Bounds without integrals for a soft Coulomb potential in three dimensions

A particle in three dimensions has H = −∇² + V with V = −4/√(1 + r²) (ħ²/2m = 1). E₀ is its lowest energy. Enclose E₀ between the extremes of local energies.

The ground state has no node, so work among radial states. Here ∇²ψ = ψ″ + 2ψ′/r, with weight r². Put y = 1/√(1 + r²) ∈ (0, 1], so that y′ = −ry³, r² = 1/y² − 1 and V = −4y.

The positive function φ = exp(−∫W dr) has the local energy U = Hφ/φ = V + div W − W², where div W = W′ + 2W/r. Barta's inequality gives E₀ ≥ inf U. If φ has finite energy, its energy is an average of U, so E₀ ≤ sup U too.

With W = r(ay + by²), U = −a² + (−2ab + 2a − 4)y + (a² − b² + b)y² + (2ab + a)y³ + (b² + 2b)y⁴, and inf U is largest near a = 1.16 and b = −0.350. For W = r(29y/25 − 17y²/50),
  div W = 58y/25 − 17y²/50 + 29y³/25 − 17y⁴/25 and W² = 841/625 − 493y/625 − 123y²/100 + 493y³/625 − 289y⁴/2500
  U = −841/625 − 557y/625 + 89y²/100 + 232y³/625 − 1411y⁴/2500
  U + 779/500 = (y − 1/2)²[(1 − y)(947/1250 + 1411y/2500) + 11151/170000] + (1/68)(y − 67/100)² ≥ 0
so E₀ ≥ −779/500 = −1.558.

The same form can make sup U small instead. For W = r(31y/25 − y²/2),
  div W = 62y/25 − y²/2 + 31y³/25 − y⁴ and W² = 961/625 − 31y/25 − 3219y²/2500 + 31y³/25 − y⁴/4
  U = −961/625 − 7y/25 + 1969y²/2500 − 3y⁴/4
  −303/200 − U = 113/5000 + 7y/25 − 1969y²/2500 + 3y⁴/4 = y(y − 3/5)²(9/10 + 3y/4) + (14/625)(y − 55/56)² + 139/140000 ≥ 0
so E₀ ≤ −303/200 = −1.515. Here W → 31/25 as r → ∞, so φ decays.

So −1.558 ≤ E₀ ≤ −1.515, a gap of 2.8% of the binding energy. Numerically (uncertified) E₀ ≈ −1.5443. On the same scale the lower bound misses it by 0.89%, and the upper by 1.9%.